A Peierls distortion of the attractive Hubbard model on the zigzag ladder at n = 1

Spin-½ electrons move on an infinite one-dimensional lattice with sites A and B in each cell. Each cell's bonds, with the far end's cell offset in brackets, are of two types:
  α (first neighbours): A–B, B–A(1), with t = 1
  β (second neighbours): A–A(1), B–B(1), with t = 0.8
Each site has four bonds.

  H = −Σ_bonds t T_ij + Σ_sites U d_i,

with T_ij = Σ_σ (c†_iσ c_jσ + h.c.), n_i = n_i↑ + n_i↓ and d_i = n_i↑ n_i↓. Here U = −6. There is n = 1 electron per site, and e is the ground-state energy per site. A static distortion multiplies t by 1 + u on A–B, and by 1 − u on B–A(1), at an elastic cost Ku² per site, with |u| ≤ 1. For which K does the minimum of Φ = e(u) + Ku² provably lie at u ≠ 0, and where?

Bounds on e, Φ and |u| are rounded outwards (lower ones down, upper ones up), and the limits on K down. Gaps come from the printed numbers.

Lower bounds come from Anderson's argument. In a symmetry-averaged state equivalent terms have equal means, so one cell of H − μ Σ n_i has the same mean as any cluster operator h with the same total coefficient for each type of term. That mean is at least the lowest level of h over all particle numbers. All sites are equivalent. At u ≠ 0 only the symmetries that keep the distortion count, so some types split. The coefficients are optimized on the sites A0 B0 A1 B1, and then on A0 B0 A1 B1 A2 B2 A3 B3, there with T_ij and S_i·S_j allowed on further pairs (S_i the spin at i), in 11 s a point. Sites are named by position, so B1 is site B of cell 1. Upper bounds are from matrix-product states of bond dimension up to 56. The gap between the two is given relative to the energy 0.5502 that the undistorted trial state gains over uncorrelated sites, filled at random so as to minimize just the on-site terms. At u = 0 these have energy −3.0000.

At u = 0, with sites numbered from 1 as listed, the coefficients on four sites, at μ = −2.52, round to
  h = −1.31(T_12 + T_34)/2 − 0.69 T_23 − 1.6(T_13 + T_24)/2 − 1.62(d_1 + d_4)/2 − 10.38(d_2 + d_3)/2 + 0.56(n_1 + n_4)/2 + 4.48(n_2 + n_3)/2.
With 0, 1, 2, … electrons the lowest levels are about 0.00, −0.67, −2.38, −2.26, −2.669, −2.34, −2.636, −1.96, −1.92. The proved minimum gives e ≥ [−2.6694 − 2.52 × 2]/2 = −3.8547. A separate certificate, not shown, has less rounded coefficients, and its own minimum over all particle numbers gives −3.8546.

At u = 0.5, the coefficients on four sites, at μ = −2.64, round to
  h = −1.5(T_12 + T_34)/2 − 0.5 T_23 − 1.6(T_13 + T_24)/2 − 1.72(d_1 + d_4)/2 − 10.28(d_2 + d_3)/2 + 0.68(n_1 + n_4)/2 + 4.6(n_2 + n_3)/2.
The levels are about 0.00, −0.64, −2.24, −2.08, −2.463, −2.15, −2.432, −1.61, −1.44. The proved minimum gives e ≥ [−2.4633 − 2.64 × 2]/2 ≥ −3.8717. A separate certificate with less rounded coefficients gives −3.8716.

The table's other lower bounds, including all those on 8 sites, come from separate certificates that are not shown. Unless stated otherwise, what follows uses the better lower bound in each row.
u | lower bound, 4 sites | lower bound, 8 sites | upper bound | gap
0 | −3.8546 | −3.5836 | −3.5502 | 6.1%
0.1 | −3.8727 | −3.5891 | – | –
0.2 | −3.8597 | −3.6025 | −3.5762 | 4.8%
0.3 | −3.8547 | −3.6268 | −3.6073 | 3.5%
0.4 | −3.8584 | −3.6620 | −3.6485 | 2.5%
0.5 | −3.8716 | −3.7073 | −3.6979 | 1.7%
0.6 | −3.8952 | −3.7609 | −3.7541 | 1.2%
0.8 | −3.9736 | −3.8868 | −3.8826 | 0.76%
1 | −4.0892 | −4.0316 | – | –

The lattice distorts if some trial state has Φ below the lower bound at u = 0:
  u = 0.2: −3.5762 is too high
  u = 0.3: (−3.5836 + 3.6073)/0.3² proves it for K < 0.263
  u = 0.4: (−3.5836 + 3.6485)/0.4² proves it for K < 0.405
  u = 0.5: (−3.5836 + 3.6979)/0.5² proves it for K < 0.457
  u = 0.6: (−3.5836 + 3.7541)/0.6² proves it for K < 0.473
  u = 0.8: (−3.5836 + 3.8826)/0.8² proves it for K < 0.467
So u ≠ 0 for every K < 0.473. The bound from four sites would reach K < 0.043. If the trial energy at u = 0 were exact, the limit would be 0.650.

A symmetry reverses u, and e is concave in u since H is linear in it. So between grid points e lies above the chords of the lower bounds. At K = 0.38 the best trial state has Φ ≤ −3.8826 + 0.38 × 0.8² ≤ −3.6394.
range of u | slope of the chord | Φ is at least | verdict
0 to 0.1 | −0.055 | −3.5856 | excluded
0.1 to 0.2 | −0.134 | −3.5876 | excluded
0.2 to 0.3 | −0.243 | −3.5926 | excluded
0.3 to 0.4 | −0.352 | −3.6012 | excluded
0.4 to 0.5 | −0.453 | −3.6123 | excluded
0.5 to 0.6 | −0.536 | −3.6241 | excluded
0.6 to 0.8 | −0.6295 | −3.6436 | possible
0.8 to 1 | −0.724 | −3.6525 | possible
Solving for the crossings, and rounding outwards, leaves 0.71 ≤ |u| ≤ 1.

At K = 0.26, u = 0.8 gives Φ ≤ −3.7162, which leaves 0.78 ≤ |u| ≤ 1. At K = 0.8, u = 0 gives Φ ≤ −3.5502, which leaves |u| ≤ 0.34. At K = 2, u = 0 gives Φ ≤ −3.5502, which leaves |u| ≤ 0.16.